A one-particle bond with moving nuclei: masses 1500, 1000 and 1 and charges 1, 1 and −1

In the 3D continuum (ħ = 1), three particles with masses 1500, 1000 and 1 and charges 1, 1 and −1 have
H = p₁²/3000 + p₂²/2000 + p₃²/2 + 1/r₁₂ − 1/r₁₃ − 1/r₂₃.
E is the bottom of the spectrum at zero total momentum.

Final and intermediate bounds are rounded outwards (lower ones down, upper ones up) unless uncertified, with their coefficients and those of P rounded in the safe direction. Gaps come from the printed bounds.

1. Trial states. Any state's mean energy bounds E from above. With R = r₁₂, take ψ² = Rⁿ exp(−r₁₃ − r₂₃ − (b − 1)R). Integrating out particle 3 leaves R the weight (3 + 3R + R²)Rⁿ⁺²e^(−bR), and a factor 1/r₁₃ replaces the bracket by 3 + 3R. Below, the integrals are in units of n!/bⁿ⁺¹. By parts, ψ = e^(−F) has ⟨pᵢ²⟩ = ⟨∇ᵢ²F⟩/2. With ⟨1/r₂₃⟩ = ⟨1/r₁₃⟩, that gives ⟨p₃²⟩ = ⟨1/r₁₃⟩ and ⟨p₁²⟩ = ⟨p₂²⟩ = ⟨2/r₁₃ + 2(b − 1)/R − n/R²⟩/4. The kinetic energy is T = (1201/2400)⟨1/r₁₃⟩ + (2(b − 1)⟨1/R⟩ − n⟨1/R²⟩)/4800, and the net attraction is V = 2⟨1/r₁₃⟩ − ⟨1/R⟩. The best dilation gives −V²/(4T). A scan up to n = 24 suggests the last of these:
n = 0, b = 1.1: the norm is 6/1.1² + 18/1.1³ + 24/1.1⁴ ≈ 34.87467, and ⟨1/r₁₃⟩ ≈ (6/1.1² + 18/1.1³)/34.87467 ≈ 0.529965 and ⟨1/R⟩ ≈ (3/1.1 + 6/1.1² + 6/1.1³)/34.87467 ≈ 0.349647.
So T ≤ 0.26522, V ≥ 0.71028 and E ≤ −0.71028²/(4·0.26522) ≤ −0.4755.
n = 8, b = 4.3: the norm is 270/4.3² + 2970/4.3³ + 11880/4.3⁴ ≈ 86.70671, and ⟨1/r₁₃⟩ ≈ (270/4.3² + 2970/4.3³)/86.70671 ≈ 0.599235, ⟨1/R⟩ ≈ (27/4.3 + 270/4.3² + 990/4.3³)/86.70671 ≈ 0.384437 and ⟨1/R²⟩ ≈ (3 + 27/4.3 + 90/4.3²)/86.70671 ≈ 0.163154.
So T ≤ 0.30013, V ≥ 0.81403 and E ≤ −0.81403²/(4·0.30013) ≤ −0.5519.
n = 24, b = 10.7: the norm is 1950/10.7² + 52650/10.7³ + 491400/10.7⁴ ≈ 97.49881, and ⟨1/r₁₃⟩ ≈ (1950/10.7² + 52650/10.7³)/97.49881 ≈ 0.615496, ⟨1/R⟩ ≈ (75/10.7 + 1950/10.7² + 17550/10.7³)/97.49881 ≈ 0.393517 and ⟨1/R²⟩ ≈ (3 + 75/10.7 + 650/10.7²)/97.49881 ≈ 0.160891.
So T ≤ 0.30880, V ≥ 0.83747 and E ≤ −0.83747²/(4·0.30880) ≤ −0.5678.

2. Fixed nuclei, from below. Dropping p₁² and p₂² can only lower E (Brattsev and Epstein). With r₁ and r₂ for r₁₃ and r₂₃, E is at least the least value of ε + 1/R, where ε is the lowest level of h = −∇²/2 − 1/r₁ − 1/r₂ with centres R apart. Put ξ = (r₁ + r₂)/R, η = (r₂ − r₁)/R, x = η² and ψ = (ξ + c)^σ·e^(−pξ)P(x), with σ = 2R/(2p) − 1. Then hψ/ψ + 2p²/R² = (GP/P − f)/(2r₁r₂), where y = 1/(ξ + c),
f = σ[2pc + σ + 1 − 2(p(c² − 1) + cσ)y + (σ − 1)(c² − 1)y²] and GP = (1 − x)(p²P − 2P′ − 4xP″) + 4xP′.
By Barta's inequality, P > 0 and GP ≥ P·max f prove that h is at least −2p²/R². P comes from the power series, and a polynomial is nonnegative on [0, 1] if its coefficients' running sums are.
R = 1.6, p = 1.25: σ = 3.2/2.5 − 1 = 0.28, and c = 0.9 gives f ≤ 0.989 − 0.008y + 0.039y² ≤ 0.996 for 0 < y ≤ 1/1.9. P = 1 + 0.283x + 0.024x² has GP − 0.996P = 0.0005 + 0.0078195x + 0.0514085x² − 0.0375x³ ≥ 0. So R²ε ≥ −3.125.
R = 3.8, p = 2.43: σ = 7.6/4.86 − 1 ≈ 0.56379, and c = 0.895 gives f ≤ 3.334 − 0.023y + 0.049y² ≤ 3.336 for 0 < y ≤ 1/1.895. P = 1 + 1.284x + 0.424x² + 0.066x³ has GP − 3.336P = 0.0009 + 0.0095676x + 0.007322x² + 0.4378698x³ − 0.3897234x⁴ ≥ 0. So R²ε ≥ −11.8098.
R = 9.4, p = 5.2: σ = 18.8/10.4 − 1 ≈ 0.80769, and c = 0.926 gives f ≤ 9.239 − 0.010y + 0.023y² ≤ 9.241 for 0 < y ≤ 1/1.926. P = 1 + 8.89x + 15.3x² + 11.2x³ + 4.62x⁴ + 1.24x⁵ has GP − 9.241P = 0.019 + 0.93311x + 1.9391x² − 2.6832x³ + 0.42338x⁴ + 33.54596x⁵ − 33.5296x⁶ ≥ 0. So R²ε ≥ −54.08.

3. Between those distances. R²ε is concave, since in units of R the operator R²h is linear in R. So it lies above its chords, and for U = ε + 1/R:
R ≤ 0.73: the united atom gives R²ε ≥ −2R², and U ≥ −0.631.
0.73 to 1.6: R²ε ≥ 0.662 − 2.367R, so U ≥ 0.662/R² − 1.367/R ≥ −0.706, with the minimum at R ≈ 0.969.
1.6 to 3.8: R²ε ≥ 3.191 − 3.948R, so U ≥ 3.191/R² − 2.948/R ≥ −0.681, with the minimum at R ≈ 2.16.
3.8 to 9.4: R²ε ≥ 16.876 − 7.549R, so U ≥ 16.876/R² − 6.549/R ≥ −0.636, with the minimum at R ≈ 5.15.
R ≥ 9.4: ε rises with R (Lieb and Simon), so U ≥ −54.08/9.4² ≥ −0.613.
So E ≥ −0.706.

Result: −0.706 ≤ E ≤ −0.5678. The gap is 24.3% of the trial state's total binding, 0.5678. The continuum starts with the atom of particles 1 and 3, at −(1500/1501)·1²/2 = −750/1501. So the system is bound by at least 0.0681, which the state with n = 0 fails to prove. The exact fixed-nucleus curve, which guided each R and p, would give −0.603 as the lower bound (uncertified).

Second case. Three particles with masses 1500, 1000 and 1 and charges 1.1, 1.1 and −1 have
H = p₁²/3000 + p₂²/2000 + p₃²/2 + 1.21/r₁₂ − 1.1/r₁₃ − 1.1/r₂₃.

1. Trial states. The kinetic energy is T = (1201/2400)⟨1/r₁₃⟩ + (2(b − 1)⟨1/R⟩ − n⟨1/R²⟩)/4800, and the net attraction is V = 2.2⟨1/r₁₃⟩ − 1.21⟨1/R⟩. The best dilation gives −V²/(4T). A scan up to n = 24 suggests the last of these:
n = 0, b = 1.04: the norm is 6/1.04² + 18/1.04³ + 24/1.04⁴ ≈ 42.0646, and ⟨1/r₁₃⟩ ≈ (6/1.04² + 18/1.04³)/42.0646 ≈ 0.51229 and ⟨1/R⟩ ≈ (3/1.04 + 6/1.04² + 6/1.04³)/42.0646 ≈ 0.32726.
So T ≤ 0.25637, V ≥ 0.73105 and E ≤ −0.73105²/(4·0.25637) ≤ −0.5211.
n = 8, b = 4: the norm is 270/4² + 2970/4³ + 11880/4⁴ = 109.6875, and ⟨1/r₁₃⟩ ≈ (270/4² + 2970/4³)/109.6875 ≈ 0.576923, ⟨1/R⟩ ≈ (27/4 + 270/4² + 990/4³)/109.6875 ≈ 0.356410 and ⟨1/R²⟩ ≈ (3 + 27/4 + 90/4²)/109.6875 ≈ 0.140171.
So T ≤ 0.28892, V ≥ 0.83797 and E ≤ −0.83797²/(4·0.28892) ≤ −0.6076.
n = 24, b = 10: the norm is 1950/10² + 52650/10³ + 491400/10⁴ = 121.29, and ⟨1/r₁₃⟩ ≈ (1950/10² + 52650/10³)/121.29 ≈ 0.594855, ⟨1/R⟩ ≈ (75/10 + 1950/10² + 17550/10³)/121.29 ≈ 0.367302 and ⟨1/R²⟩ ≈ (3 + 75/10 + 650/10²)/121.29 ≈ 0.140160.
So T ≤ 0.29836, V ≥ 0.86424 and E ≤ −0.86424²/(4·0.29836) ≤ −0.6258.

2. Fixed nuclei, from below. With r₁ and r₂ for r₁₃ and r₂₃, in units of length 10/11, E is at least 1.21 times the least value of ε + 1.1/R, where ε is the lowest level of h = −∇²/2 − 1/r₁ − 1/r₂ with centres R apart.
R = 1.5, p = 1.19: σ = 3/2.38 − 1 ≈ 0.26050, and c = 0.9 gives f ≤ 0.887 − 0.004y + 0.037y² ≤ 0.896 for 0 < y ≤ 1/1.9. P = 1 + 0.26x + 0.02x² has GP − 0.896P = 0.0001 + 0.039126x + 0.042216x² − 0.028322x³ ≥ 0. So R²ε ≥ −2.8322.
R = 3.7, p = 2.38: σ = 7.4/4.76 − 1 ≈ 0.55462, and c = 0.895 gives f ≤ 3.226 − 0.025y + 0.050y² ≤ 3.227 for 0 < y ≤ 1/1.895. P = 1 + 1.218x + 0.384x² + 0.057x³ has GP − 3.227P = 0.0014 + 0.0043532x + 0.0067224x² + 0.3578022x³ − 0.3228708x⁴ ≥ 0. So R²ε ≥ −11.3288.
R = 8.4, p = 4.72: σ = 16.8/9.44 − 1 ≈ 0.77966, and c = 0.9 gives f ≤ 8.012 + 0.305y + 0.033y² ≤ 8.182 for 0 < y ≤ 1/1.9. P = 1 + 7.04x + 9.93x² + 6.05x³ + 2.11x⁴ has GP − 8.182P = 0.0164 + 0.040256x + 0.237316x² − 0.001292x³ + 46.879084x⁴ − 47.007424x⁵ ≥ 0. So R²ε ≥ −44.5568.

3. Between those distances. R²ε is concave, since in units of R the operator R²h is linear in R. So it lies above its chords, and for U = ε + 1.1/R:
R ≤ 0.77: the united atom gives R²ε ≥ −2R², and U ≥ −0.572.
0.77 to 1.5: R²ε ≥ 0.551 − 2.256R, so U ≥ 0.551/R² − 1.156/R ≥ −0.607, with the minimum at R ≈ 0.953.
1.5 to 3.7: R²ε ≥ 2.962 − 3.863R, so U ≥ 2.962/R² − 2.763/R ≥ −0.645, with the minimum at R ≈ 2.14.
3.7 to 8.4: R²ε ≥ 14.830 − 7.070R, so U ≥ 14.830/R² − 5.97/R ≥ −0.601, with the minimum at R ≈ 4.97.
R ≥ 8.4: ε rises with R (Lieb and Simon), so U ≥ −44.5568/8.4² ≥ −0.632.
So E ≥ −1.21·0.645 ≥ −0.7805.

Result: −0.7805 ≤ E ≤ −0.6258. The gap is 24.7% of the trial state's total binding, 0.6258. The continuum starts with the atom of particles 1 and 3, at −(1500/1501)·1.1²/2 = −1815/3002. So the system is bound by at least 0.0212, which the state with n = 0 fails to prove. The exact fixed-nucleus curve would give −0.672 as the lower bound (uncertified).